Bose–Hubbard model on the ladder with unequal legs at filling 3

Each site of the infinite ladder with unequal legs (one leg of A sites and one of B sites) holds any number of bosons, n = b†b. An A site (1/2 of all) has 2 AA bonds and 1 rung bond, and a B site has 2 BB bonds and 1 rung bond.
H = −Σ_AA K_ij − Σ_BB K_ij − 2 Σ_rung K_ij + Σ u_i, with K_ij = b_i†b_j + h.c. and u = 30n(n − 1), to which B sites add 16n.
Bound e, the lowest energy per site at mean density ⟨n⟩ = 3.

Bounds and percentage ranges are rounded outwards (lower ends down, upper ends up). Gaps and other percentages come from the printed numbers.

Anderson's bound writes H as a sum of overlapping cluster Hamiltonians h, each at least its lowest level. A chemical potential handles the density: replacing u by v = u − 144n shifts e by −432. Each h conserves N = Σ n, so small N can be diagonalized (levels at or near the minimum are rounded down, to certified floors). For the tail of large N, h is bounded by a sum of one-site floors, since ±K_ij ≤ n_i + n_j.
An AA bond has h = −K₁₂ + ¼(v₁ + v₂). On |3, 3⟩, |4, 2⟩, |5, 1⟩, |6, 0⟩ (symmetrized) it is [−126, −2√6, 0, 0; −2√6, −111, −√10, 0; 0, −√10, −66, −√6; 0, 0, −√6, 9]. For N = 0…6 the lowest levels are 0, −37, −72.262, −95.093, −114.764, −123.241, −127.4716. For whole n the floor is 7.5n² − 44.5n ≥ 8n − 90 on each end, so h ≥ 8N − 180, which is at least −124 from N = 7 on.
A BB bond has h = −K₁₂ + ¼(v₁ + v₂). On |3, 3⟩, |4, 2⟩, |5, 1⟩, |6, 0⟩ (symmetrized) it is [−102, −2√6, 0, 0; −2√6, −87, −√10, 0; 0, −√10, −42, −√6; 0, 0, −√6, 33]. For N = 0…6 the lowest levels are 0, −33, −64.262, −83.093, −98.764, −103.241, −103.4716. For whole n the floor is 7.5n² − 40.5n ≥ 10n − 84 on each end, so h ≥ 10N − 168, which is at least −98 from N = 7 on.
A rung bond, from A to B, has h = −2K₁₂ + ½v₁ + ½v₂. For N = 0…6 the lowest levels are 0, −72.472, −136.562, −179.87, −213.63, −227.748, −231.1157. For whole n the floor is 15n² − 89n ≥ 20n − 196 on A and 15n² − 81n ≥ 20n − 168 on B, so h ≥ 20N − 364, which is at least −224 from N = 7 on.
So e ≥ 432 + 1/2 × (−127.4716) + 1/2 × (−103.4716) + 1/2 × (−231.1157) ≥ 200.970.

Trial states bound e from above. The best Gutzwiller product of one-site states that was found has n = 3. On-site energy 204 and hopping 0 give e ≤ 204.000. Products of clusters of 2 sites, holding all the rung bonds, give 203.163. A pair gas starts from n = 3 everywhere, with energy 204. Exciting a bond to the normalized first-order correction to its two sites costs Δ = 60, 60 and 52.03, with matrix element τ = 2√6, 2√6 and 9.467 on AA, BB and rung bonds. Let ψ be the square root of a distribution that excites disjoint bonds with weight y² each, y = 0.076, 0.076 and 0.17. As ψ ≥ 0 and no off-diagonal element of H is positive, other hops can be dropped, and a bond that is excited with probability w adds at most w(Δ − 2τ/y). The monomer–dimer recursion gives w ≥ 0.005371, 0.005371 and 0.02748. With 1/2, 1/2 and 1/2 bonds per site that adds at most −1.185, so e ≤ 202.815. Matrix-product states of bond dimension 2, 4, 8 and 12 give 203.297, 202.743, 202.693 and 202.685.

In the table, a cluster's bonds first have equal weights within a class, each with its share of its ends. Then each u, n and bond gets its own weight. The chemical potential is optimized for every entry. Sectors up to the listed N are certified one by one, on symmetric states, which hold the lowest level by Perron–Frobenius. A star is all the bonds at one site. Gaps from the reweighted bounds to 202.685 are relative to T = 2.74, the size of the hopping energy in the matrix-product state.
clusters | sites | N ≤ | states in the largest sector | e ≥ (equal) | e ≥ (reweighted) | gap | seconds
bonds | 2, 2, 2 | 24 | 25 | 200.970 | 201.056 | 59% | 0.3
stars | 4, 4 | 19 | 825 | 202.165 | 202.415 | 9.9% | 3
4-rings | 4 | 16 | 489 | 202.237 | 202.237 | 16% | 0.2
two 4-rings on one bond | 6 | 23 | 49504 | 202.471 | 202.586 | 3.6% | 46

Once averaged over the lattice's symmetries, a state has the same ⟨n⟩, ⟨u⟩ and ⟨K⟩ throughout each class, and reweighting exploits that. The optimum of the equally weighted two 4-rings on one bond has these uncertified averages:
part | averages | its best share of the class's u or K
α: 2 A sites of degree 2 | ⟨n⟩ = 3.02, ⟨u⟩ = 185.32 | 0.17
β: 1 A site of degree 3 | ⟨n⟩ = 3.02, ⟨u⟩ = 184.78 | 0.83
γ: 2 B sites of degree 2 | ⟨n⟩ = 2.98, ⟨u⟩ = 226.11 | 0.17
δ: 1 B site of degree 3 | ⟨n⟩ = 2.98, ⟨u⟩ = 226.38 | 0.83
2 AA bonds α–β | ⟨K⟩ = 1.36 | 1.00
2 rung bonds α–γ | ⟨K⟩ = 1.98 | 0.13
1 rung bond β–δ | ⟨K⟩ = 1.60 | 0.87
2 BB bonds δ–γ | ⟨K⟩ = 1.33 | 1.00
After reweighting, ⟨u⟩ = 185.65 on A sites, ⟨u⟩ = 225.60 on B sites, ⟨K⟩ = 1.23 on AA bonds, ⟨K⟩ = 1.82 on rung bonds and ⟨K⟩ = 1.20 on BB bonds. Leaving the weights of n, of u or of the bonds unoptimized gives 202.488, 202.485 or 202.471. With all weights free, also making equivalent sites agree on every P(n) up to n = 6 adds nothing visible. At the reweighted optimum (202.586) the 6-site cluster has N = 18. Thus 202.586 ≤ e ≤ 202.685, and the Gutzwiller bound is too high by 47% to 52% of T.

With the hopping scaled by s, using reweighted stars:
s | e ≥ | Gutzwiller e ≤ | its largest |⟨b⟩|
1/4 | 203.914 | 204.000 | 0
1/2 | 203.640 | 204.000 | 0
3/4 | 203.148 | 204.000 | 0
5/4 | 201.428 | 203.622 | 0.84
3/2 | 200.196 | 202.719 | 1.06
2 | 197.105 | 200.041 | 1.26
As e is concave in s, the true hopping energy at s = 1 is at least (200.196 − 202.685)/0.5 = −4.978 and at most (202.685 − 203.64)/0.5 = −1.91.